Rydberg blockade on a square cupola, at detuning Δ = 4

Among 12 atoms, the blockaded pairs are the path 1–2–…–8, 1–8, 1–9, 2–9, 3–10, 4–10, 5–11, 6–11, 7–12, 8–12, 9–10, 9–12, 10–11, 11–12. No such pair may be doubly excited. In units of half the Rabi frequency, H = −Σ σˣᵢ − Δk on the allowed configurations, where k counts excited atoms and Δ = 4. Bound the lowest energy E₀.

Bounds, including those on Hψ/ψ, ⟨k⟩ and the cliques' levels, are rounded outwards (lower ones down, upper ones up). Widths come from the printed bounds.

Keeping the blockade only inside the cliques {1,2,9}, {3,4,10}, {5,6,11}, {7,8,12} enlarges the space, which can only lower the energy. Each clique is then a superatom whose drive grows as √size, with lowest level −(4 + √(16 + 4×3))/2 > −4.646, so E₀ ≥ −4×4.646 = −18.584.

Off-diagonal elements are ≤ 0, so E₀ ≥ min Hψ/ψ for any ψ > 0 (Barta). The N(k) configurations with k excitations leave at most F(k) atoms free to be excited. Take ψ = 1.54ᵏ. Then Hψ/ψ (last column) is lowest for an excited set that leaves the most free:
k | N | such a set | its free atoms | F | −k/1.54 − 4k − 1.54F ≥
0 | 1 | {} | {1…12} | 12 | −18.48
1 | 12 | {1} | {3…7,10,11,12} | 8 | −16.97
2 | 46 | {1,3} | {5,6,7,11,12} | 5 | −17
3 | 64 | {1,6,12} | {3,4,10} | 3 | −18.57
4 | 26 | {1,3,5,7} | {} | 0 | −18.6
So this ψ gives E₀ ≥ −18.60. From above, ψ = 2.4ᵏ weights the rows by N×5.76ᵏ ≈ 1, 69.1, 1526, 12,231, 28,620. The unrounded weights give ⟨k⟩ ≥ 3.634, so E₀ ≤ −(4 + 2/2.4)⟨k⟩ ≤ −17.56.

Now let ψ be any function of k. Barta gives E₀ ≥ −18.47 if every ratio r(k) = ψ(k+1)/ψ(k) has F(k)r(k) ≤ 18.47 − 4k − k/r(k−1). Rounding each down:
  r(0) = 18.47/12 → 1.5391
  r(1) = (18.47 − 4 − 1/1.5391)/8 → 1.7275
  r(2) = (18.47 − 8 − 2/1.7275)/5 → 1.8624
  r(3) = (18.47 − 12 − 3/1.8624)/3 → 1.6197
and finally 18.47 − 16 − 4/1.6197 ≈ 0.00041 ≥ 0. This is a tridiagonal eigenproblem with squared off-diagonals (k+1)F(k) = 12, 16, 15, 12. Rayleigh's upper bound replaces F(k) by its mean (k+1)N(k+1)/N(k), giving 12, 2²×46/12 ≈ 15.3, 3²×64/46 ≈ 12.5, 4²×26/64 ≈ 6.50.

Barta's and Rayleigh's bounds, each optimized separately, with parameters counted after symmetry and widths relative to the 1.7257 that driving provably gains below −16:
  ψ(k), from the two tridiagonal eigenvalues (4 parameters): [−18.4698, −17.5869], 51%
  a factor per excited atom (2 parameters): [−18.5831, −17.5777], 58%
  × a function of k (5 parameters): [−18.4698, −17.5928], 51%
  × a factor per free atom (7 parameters): [−17.9287, −17.7108], 13%
  × second-neighbour pair factors (10 parameters): [−17.8899, −17.7125], 10%
  eigenvector (all 149 configurations): [−17.7258, −17.7257]

Eigenvectors also give E₀ ≥ −16.8245 at Δ = 3.75 and −18.6367 at 4.25. By concavity in Δ, the ground state's ⟨k⟩ lies between 4(17.7257 − 16.8245) = 3.6048 and 4(18.6367 − 17.7257) = 3.644. So a measurement finds one of the 26 maximum independent sets with probability ≥ ⟨k⟩ − 3 ≥ 0.6048 (numerically 0.68).